Choosing moments to bound the energy of 2,1,3-benzothiadiazole in the Hubbard model

The molecule is C₆H₄N₂S, with the SMILES c1ccc2nsnc2c1. Its nine heavy atoms, numbered in that order, have one π orbital each, and the 10 bonds are 1–2–…–9, 1–9 and 4–8. The Hamiltonian is H = −t Σ hᵢⱼ + Σ εᵢnᵢ + U Σ nᵢ↑nᵢ↓, where hᵢⱼ = Σσ (c†ᵢσ cⱼσ + h.c.) hops along a bond. Here t = 1 and U = 4, so energies are in units of t. The site energy εᵢ is −0.5 on nitrogens 5 and 7, −3 on sulfur 6, and 0 elsewhere.

E₀ is the lowest energy of this finite lattice model with 10 π electrons. Which of nine families of constraints raise a lower bound on it most cheaply?

Bounds are rounded outwards (lower ones down, upper ones up), and in the table of candidates, shares between 1.5% and 2% are rounded down. Unless stated otherwise, gaps and percentages come from the printed numbers.

The Hückel levels are −3.714, −2.101, −1.326, −1.226, −0.566, 0.351, 1.190, 1.238 and 2.154, so 10 free electrons close a shell below a gap of 0.917, at a total of −17.87. With the interaction, the best determinant found, which breaks spin symmetry with |n↑ − n↓| up to 0.77, gives E₀ ≤ −7.4675, and a Lanczos vector of spin 0 over 15,876 determinants gives E₀ ≤ −8.5146. Their difference, 1.0471, serves as the correlation energy.

A ground state makes the matrix ⟨A†B⟩ positive semidefinite for A, B in any list of operators, and has ⟨A†(Σnᵢ − 10)⟩ = 0, so the least ⟨H⟩ under these conditions is a lower bound. The first list has 1, cᵢσ, nᵢ, nᵢ↑nᵢ↓, cᵢ↑cᵢ↓, the spins Sᵢ and their adjoints. Averaging over spin rotations and the symmetry (1↔2, 3↔9, 4↔8, 5↔7) leaves 146 unknown moments, and the bound is −13.8614. No state has the optimal moments found. They make atom 4 empty, single and double with probabilities p₀ = 0.000, p₁ = 1.000 and p₂ = 0.000, for which Cauchy–Schwarz limits √(⟨h₃₄⟩² + ⟨h₄₅⟩² + ⟨h₄₈⟩²) to √(8p₁)(√p₀ + √p₂) = 0.00, yet they have √(1.018² + 1.353² + 0.926²) = 1.93.

At atom 4 the equations of motion are
  [c₄↑, H] = −c₃↑ − c₅↑ − c₈↑ + 4n₄↓c₄↑,
  [n₄↓c₄↑, H] = 4n₄↓c₄↑ − (n₄↓c₃↑ − S⁻₄c₃↓ + c†₃↓c₄↑c₄↓) − (n₄↓c₅↑ − S⁻₄c₅↓ + c†₅↓c₄↑c₄↓) − (n₄↓c₈↑ − S⁻₄c₈↓ + c†₈↓c₄↑c₄↓).
They suggest some of these nine candidates, each taken together with adjoints, spin-rotated images and i ↔ j:
- Hubbard operators: nᵢ↓cᵢ↑ on the 9 atoms
- hops: Σσ c†ᵢσ cⱼσ on the 10 bonds
- triplet pairs: cᵢ↑cⱼ↑ on the 10 bonds
- spin-dressed electrons: Sᶻᵢcⱼ↑ + S⁻ᵢcⱼ↓ on the 10 bonds
- pair-dressed holes: c†ⱼ↓cᵢ↑cᵢ↓ on the 10 bonds
- spin-3/2 operators: S⁺ᵢcⱼ↓ on the 10 bonds
- distant spin dressings: Sᶻᵢcₖ↑ + S⁻ᵢcₖ↓ on the 13 pairs i, k two bonds apart
- three-site density matrices: ρ ⪰ 0 on the 13 connected triples
- stationarity conditions: ⟨[H, A†B]⟩ = 0, true of any eigenstate, for A and B of the form cᵢ↑ or nᵢ↓cᵢ↑

Each round tries every candidate left. The table gives the share of the remaining gap that it closes, and in brackets the moments that it adds. Of those that close at least 2% and a third of the round's largest share, the best per added moment is kept. A row ends when its family is kept. We stop after six rounds. Figures for sets whose bounds aren't printed use unrounded values.

candidate | round 1 | round 2 | round 3 | round 4 | round 5 | round 6
Hubbard operators | 86% (56)
hops | 40% (132) | 0% (122) | 0.1% (122) | 0.1% (122) | 0.4% (106) | 0.2% (79)
triplet pairs | 0% (25) | 0% (25) | 0% (25) | 0% (25) | 0% (25) | 0% (18)
spin-dressed electrons | 0% (174) | 56% (228)
pair-dressed holes | 47% (162) | 5% (222) | 5% (356) | 3% (356) | 4% (502) | 18% (429)
spin-3/2 operators | 0% (126) | 0% (114) | 15% (67)
distant spin dressings | 0% (260) | 25% (319) | 40% (495) | 29% (467)
three-site density matrices | 75% (486) | 28% (450) | 25% (377) | 12% (377) | 9% (351)
stationarity conditions | 0% (68) | 1% (49) | 1.7% (49) | 1.7% (49) | 1% (49) | 2% (38)

round | added | moments | largest block | seconds for the kept set | E₀ ≥ | gap/correlation energy
1 | Hubbard operators | 202 | 10 | 0.2 | −9.2884 | 74%
2 | spin-dressed electrons | 430 | 20 | 0.6 | −8.8545 | 32%
3 | spin-3/2 operators | 497 | 20 | 0.8 | −8.8026 | 28%
4 | distant spin dressings | 964 | 33 | 2.7 | −8.7177 | 19%
5 | three-site density matrices | 1315 | 33 | 5.3 | −8.6998 | 18%
6 | pair-dressed holes | 1744 | 43 | 8.5 | −8.6671 | 15%

The spin-dressed electrons work together with the Hubbard operators: they raise the bound by under 0.001 in round 1, but by 0.4339 in round 2. Once the Hubbard operators are in, the gain from three-site density matrices falls from 3.994 to 0.216. Leaving one family out of the final set multiplies its gap by 3.4 (Hubbard operators), 2.0 (spin-dressed electrons), 1.00 (spin-3/2 operators), 1.42 (distant spin dressings), 1.27 (three-site density matrices) and 1.21 (pair-dressed holes).

Here are some uncertified moments of the optima found, beside the symmetry-averaged trial state's. Spin correlations are left out where the energy needn't fix them yet.

moment | round 1 | round 2 | round 6 | trial state
⟨n₁⟩ | 1.024 | 1.015 | 1.010 | 1.009
⟨n₃⟩ | 1.027 | 1.015 | 1.012 | 1.009
⟨n₄⟩ | 1.037 | 1.026 | 1.030 | 1.029
⟨n₅⟩ | 1.077 | 1.101 | 1.105 | 1.105
⟨n₆⟩ | 1.672 | 1.687 | 1.685 | 1.695
⟨n₁↑n₁↓⟩ | 0.111 | 0.110 | 0.112 | 0.115
⟨n₃↑n₃↓⟩ | 0.106 | 0.106 | 0.111 | 0.112
⟨n₄↑n₄↓⟩ | 0.142 | 0.142 | 0.150 | 0.155
⟨n₅↑n₅↓⟩ | 0.125 | 0.165 | 0.172 | 0.177
⟨n₆↑n₆↓⟩ | 0.676 | 0.696 | 0.693 | 0.706
⟨h₁₂⟩ | 1.044 | 0.977 | 0.922 | 0.879
⟨h₁₉⟩ | 1.104 | 1.131 | 1.167 | 1.203
⟨h₃₄⟩ | 0.940 | 0.884 | 0.863 | 0.795
⟨h₄₅⟩ | 1.028 | 1.075 | 1.079 | 1.111
⟨h₄₈⟩ | 0.872 | 0.841 | 0.837 | 0.869
⟨h₅₆⟩ | 0.854 | 0.835 | 0.832 | 0.825
⟨S₁·S₂⟩ | – | −0.331 | −0.260 | −0.232
⟨S₁·S₉⟩ | – | −0.421 | −0.404 | −0.421
⟨S₃·S₄⟩ | – | −0.267 | −0.213 | −0.173
⟨S₄·S₅⟩ | – | −0.329 | −0.302 | −0.312
⟨S₄·S₈⟩ | – | −0.223 | −0.160 | −0.180
⟨S₅·S₆⟩ | – | −0.098 | −0.093 | −0.091

With the multipliers checked in interval arithmetic, the families kept give −8.6671 ≤ E₀ ≤ −8.5146.